Is there a bond in the 7iσg state of He₂³⁺?

An electron in ℝ³ has H = −½Δ − 2/r_A − 2/r_B in atomic units, with A and B fixed R apart. In ξ = (r_A+r_B)/R and η = (r_B−r_A)/R, the level that becomes 7i in the united atom, 7iσg, has axial angular momentum m = 0, no node in ξ and 6 nodes in η. With its energy E(R), does W = E + 4/R have a well, or dip under its limit at infinite R?

Bounds are rounded outwards (lower ones down, upper ones up), with the well's depth rounded down and distances after "good to" up. The percentage comes from the printed numbers.

At large R, 7iσg becomes the symmetric pair of n = 4 parabolic states with n₁ = 0, n₂ = 3, at −1/8. There W ≈ −1/8 + 2/R − 18/R² − 156/R³ (uncertified), which repels at long range through the charges 2 and 1 of the fragments.

With E = −2p²/R², 2r_Ar_B(H−E) is the sum of X = −∂(ξ²−1)∂ + p²(ξ²−1) − 4Rξ on ξ > 1 and Y = −∂(1−η²)∂ + p²(1−η²) on |η| < 1. X's lowest eigenvalue α and Y's seventh β grow with p and cancel at the level, so 7iσg lies above a trial energy exactly when α + β > 0 there. On Laguerre and Legendre series, X and Y are diagonal plus a sum of squares. Dropping the squares beyond a cut gives exact floors under α and β, and zeroing the coefficients beyond it gives ceilings.
An uncertified scan of the curve suggests three distances, and their energies the trial value W = −0.095, where p² = 2R + 0.0475R²:
R = 20, p² ≈ 59.000: α ≥ −70 and β ≥ 74, so α + β ≥ 4.
R = 30, p² ≈ 102.75: α ≤ −105.3 and β ≤ 104.7, so α + β ≤ −0.6.
R = 40, p² ≈ 156.00: α ≥ −141.2 and β ≥ 142.5, so α + β ≥ 1.3.
So W is under −0.095 at 30 but above it at 20 and 40, and has a minimum between. Shorter cuts at N Laguerre and L Legendre terms of the right parity show how many that takes:
N | L | W(20) ≥ | W(30) ≤ | W(40) ≥ | well? | time
2 | 5 | −0.0870 | −0.0906 | −0.1866 | undecided | 4 ms
2 | 6 | −0.0710 | −0.0960 | −0.1038 | undecided | 4 ms
2 | 7 | −0.0704 | −0.0968 | −0.0980 | undecided | 4 ms
3 | 8 | −0.0660 | −0.0968 | −0.0930 | yes | 4 ms
3 | 9 | −0.0660 | −0.0968 | −0.0928 | yes | 4 ms

Closer triples narrow it. W(28) is at least 0.0015 under W(26) and 3.5×10⁻⁵ under W(30). W(28.8) is at least 1.0×10⁻⁵ under W(28.6) and 1.2×10⁻⁶ under W(29). W(28.88) is at least 4.0×10⁻⁸ under W(28.86) and 7.2×10⁻⁸ under W(28.9). So a minimum lies within 0.02 of 28.88, where W ≤ −0.09705.

Here are more enclosures along 7iσg. The kinetic energy T, and W's slope, which the virial theorem gives as −(W+T)/R from unrounded values, are uncertified.
R | E | W + 1/8 | T | slope
17 | [−0.2575, −0.2574] | [0.1027, 0.1029] | 0.357 | −0.020
23 | [−0.2612, −0.2611] | [0.0377, 0.0379] | 0.190 | −0.0045
28 | [−0.2398, −0.2397] | [0.0280, 0.0282] | 0.105 | −0.00029
36 | [−0.2052, −0.2051] | [0.0309, 0.0311] | 0.0771 | 0.00047
41.9 | [−0.1881, −0.1880] | [0.0323, 0.0325] | 0.0924 | 3×10⁻⁶
46 | [−0.1801, −0.1800] | [0.0318, 0.0320] | 0.104 | −0.00024
72 | [−0.1568, −0.1567] | [0.0237, 0.0239] | 0.120 | −0.00026

To cover the gaps between these points, note that the product RE falls as R grows, with slope −T. So a floor under E at R keeps W ≥ −0.101 inwards as far as (RE + 4)/(−0.101):
E(41.9) ≥ −0.1881 gives RW ≥ −3.88139, good to 38.5.
E(38.5) ≥ −0.197 gives RW ≥ −3.5845, good to 35.5.
E(35.5) ≥ −0.207 gives RW ≥ −3.3485, good to 33.2.
E(33.2) ≥ −0.216 gives RW ≥ −3.1712, good to 31.4.
E(31.4) ≥ −0.2238 gives RW ≥ −3.02732, good to 30.
E(30) ≥ −0.2303 gives RW ≥ −2.909, good to 28.9.
E(28.9) ≥ −0.2355 gives RW ≥ −2.80595, good to 27.8.
E(27.8) ≥ −0.2408 gives RW ≥ −2.69424, good to 26.7.
E(26.7) ≥ −0.246 gives RW ≥ −2.5682, good to 25.5.
E(25.5) ≥ −0.2515 gives RW ≥ −2.41325, good to 23.9.
E(23.9) ≥ −0.259 gives RW ≥ −2.1901, good to 21.7.
E(21.7) ≥ −0.265 gives RW ≥ −1.7505, good to 17.4.
E(17.4) ≥ −0.26 gives RW ≥ −0.524, good to 6.
E(6) ≥ −0.171 gives RW ≥ 2.974, good to 0.
That is 14 steps. W ≥ −0.0978 takes 34 steps (0.1 s). W ≥ −0.09715 takes 94 steps (0.3 s).

So the least W for R ≤ 41.9 is in [−0.09715, −0.09705], a gap of 2.2% of the depth 0.00448 that comes next. Leaving the well outwards costs at least 0.00448 hartree, as W(41.9) ≥ −0.09257. Its bottom is at least 0.027 above −1/8, so this well is only metastable.